The mixture A₆B₆ in a one-dimensional trap, with contact forces

Six bosons A of mass 3 and six bosons B of mass 4 move in ℝ, each with p²/2m + ½mx² (ħ = ω = 1). A pair at distance r has V = 0.1δ(r) for AA, V = −0.1δ(r) for AB and V = −0.1δ(r) for BB. E is the ground-state energy.

Bounds, including those on the pairs' levels, are rounded outwards (lower ones down, upper ones up). The gap and percentages come from the printed numbers.

The total mass is 18 + 24 = 42. Post's identity makes H − 1/2 a sum of pair terms ½wp² + ½kr² + V, with k = mm′/42 and w = (m + m′)²/(42mm′). For gδ(r) the lowest level is η√(wk), where 2Γ(¾ − η/2)/Γ(¼ − η/2) = −γ and γ = g/(w³k)^¼.
pair | number | k | w | √(wk) | γ | η | level ≥
AA | 15 | 3/14 | 2/21 | 0.14286 | 0.85732 | 0.85316 | 0.1218
AB | 36 | 2/7 | 7/72 | 0.16667 | −0.78558 | −0.10735 | −0.0179
BB | 15 | 8/21 | 2/21 | 0.1905 | −0.74246 | −0.0641 | −0.0123
So E ≥ 0.5 + 15 × 0.1218 − 36 × 0.0179 − 15 × 0.0123 = 1.4981.

The internal kinetic energy of A₆ and B₆ can be reshared, since any normalized mix of pᵢ − P/N, pⱼ − P′/N′ and two species' relative momentum is conjugate to r, with P and P′ their total momenta. A share s from N bosons of total mass M gives like pairs w = 4s/M, and n unlike pairs √w = Σ√(s(N − 1)²/Mn) + √((M + M′)²/42MM′n). A gives 0.21 (was 3/7) to AA and 0.79 (was 4/7) to AB; B gives 0.41 (was 3/7) to AB and 0.59 (was 4/7) to BB (20 ms to optimize).
pair | w, rounded down | √(wk) | γ | η | level ≥
AA | 0.21 × 2/9 ≥ 0.046666 | 0.1000 | 1.464 | 0.9971 | 0.0997
AB | [√(0.79 × 25/648) + √(0.41 × 25/864) + √(7/2592)]² ≥ 0.11253 | 0.1793 | −0.70399 | −0.0266 | −0.0048
BB | 0.59 × 1/6 ≥ 0.098333 | 0.1935 | −0.7249 | −0.0469 | −0.0091
Now E ≥ 0.5 + 15 × 0.0997 − 36 × 0.0048 − 15 × 0.0091 = 1.6862.

From above take exp(−½Σar²), with a = 0.13 for AA, 0.44 for AB and 0.63 for BB. A pair has ⟨r²⟩ = (1/2)R and ⟨δ⟩ = 1/√(πR), where R is its resistance in a network of conductances a. Modes within A have stiffness 6 × 0.13 + 6 × 0.44 = 3.42 and within B have stiffness 6 × 0.44 + 6 × 0.63 = 6.42. Energies are rounded up.
pair | R | (1/4)a(1/m + 1/m′) | (1/4)kR | ⟨V⟩ | all such pairs
AA | 2/3.42 ≈ 0.5848 | 0.0217 | 0.0314 | 0.0738 | 1.9035
AB | (5/6)/3.42 + (5/6)/6.42 + 1/15.84 ≈ 0.4366 | 0.0642 | 0.0312 | −0.0853 | 0.3636
BB | 2/6.42 ≈ 0.3115 | 0.0788 | 0.0297 | −0.1010 | 0.1125
With the centre of mass, E ≤ 2.8796.

So 1.6862 ≤ E ≤ 2.8796. The gap 1.1934 is 21% of the trial state's Σ|⟨V⟩| = 5.69, and resharing closed 14% of Post's. Gaussians of the unrounded widths overshoot the reshared levels by totals of 0.3817 for AA, 0.5449 for AB and 0.2507 for BB, leaving 0.0161 for the trial state's extra kinetic energy and rounding. Attraction wins, as E is below the free 6.

Changing only AB gives:
V for AB | A's share to AB | Post | reshared | upper
0.1δ(r) | 0.58 | 7.132 | 7.292 | 8.192
−0.05δ(r) | 0.7 | 3.586 | 3.678 | 4.343
−0.2δ(r) | 0.89 | −4.748 | −3.419 | −0.477